A spin glass with unequal bonds on the two-leg ladder, repeating every 24 sites

The infinite two-leg ladder consists of the integer points (x, y) with y = 0 or 1, with metric R² = x² + y². Spins σ = ±1 have H = −Σ J σσ′, with bonds on the pairs at R² = 1. The couplings have period (12,0). A cell's sites are a (0,0), b (1,0), c (2,0), d (3,0), e (4,0), f (5,0), g (6,0), h (7,0), i (8,0), j (9,0), k (10,0), l (11,0), m (0,1), n (1,1), o (2,1), p (3,1), q (4,1), r (5,1), s (6,1), t (7,1), u (8,1), v (9,1), w (10,1), x (11,1). Two letters name a bond, which may cross into the next cell. Unless listed, J = 1.

Sample 1: J = −1 on ij, jv, mx; J = −2 on tu; J = 2 on co, jk, op; J = −3 on cd, fg; J = 3 on ab, al, bc, gh, rs, uv.
Sample 2: J = −1 on cd, ef, eq, lx, rs, st; J = −2 on vw; J = 2 on am, bn, co, ij, jv, wx; J = 3 on al, dp, fr, gh, hi, iu, pq.
Sample 3: J = −1 on bc, gs, hi, st, tu, vw; J = 2 on fg, jk, lx, mx; J = 3 on ab, ef, eq, ht.
Sample 4: J = −1 on hi, no, qr, tu; J = −2 on jv; J = 2 on bc, gh, lx, rs; J = −3 on ij, kl; J = 3 on al, am, ef, eq, uv.

Bound each sample's ground-state energy per cell, E₀, over all configurations of the infinite lattice.

Per cell, E = −S + 2W, where S is the sum of the strengths |J|, and W is that sum over the broken (positive) terms. A loop with a negative product of J is frustrated: it must break a bond. If such loops are weighted so that those through each term add to at most its strength, their total weight is at most W. Those tried here repeat no letter, and loops must close in the infinite lattice.

Sample 1 has S = 56. Its shortest candidates have 4 terms (alxm, cdpo, fgsr, hiut, jkwv), and the best weights give W ≥ 5. Breaking am, dp, fr, hi, jv in every cell would pay for these, but gives abnmxl no break. Allowing up to 6 terms (15 candidates) gives 6.
The certificate puts weight 1 on alxm, cdpo, fgsr, hiut, jkwv, cdeqpo. So E₀ ≥ −56 + 2·6 = −44.
Setting σ = −1 only on d, g, h, i, u, v breaks de, dp, gs, ht, mx, vw, so W = 6 and E₀ = −44. The shortest loops proved 83% of W. A ground state can break terms with spare strength only at zero density, and here these are ab, al, bc, bn, cd, ef, fg, gh, ij, jk, kl, mn, no, qr, rs, st, tu, uv, wx.

Sample 2 has S = 57. Its shortest candidates have 4 terms (alxm, cdpo, deqp, fgsr, ghts, jkwv, klxw), and the best weights give W ≥ 5.
The certificate puts weight 1 on alxm, cdpo, deqp, ghts, jkwv. So E₀ ≥ −57 + 2·5 = −47.
Setting σ = +1 only on e, s, w, x breaks cd, de, gs, kw, mx, so W = 5 and E₀ = −47.

Sample 3 has S = 48. Its shortest candidates have 4 terms (bcon, fgsr, jkwv), and the best weights give W ≥ 3.
The certificate puts weight 1 on bcon, fgsr, jkwv. So E₀ ≥ −48 + 2·3 = −42.
Setting σ = +1 only on c, d, e, f, g, h, o, p, q, r, t breaks no, rs, vw, so W = 3 and E₀ = −42.

Sample 4 has S = 55. Its shortest candidates have 4 terms (bcon, efrq, jkwv, klxw), and the best weights give W ≥ 3.
The certificate puts weight 1 on bcon, efrq, jkwv. So E₀ ≥ −55 + 2·3 = −49.
Setting σ = −1 only on i, l, u, v, w, x, and reversing all spins with each step of (12,0), breaks kw, no, qr, so W = 3 and E₀ = −49.

All this took 0.1 s, with the cell's loops already listed.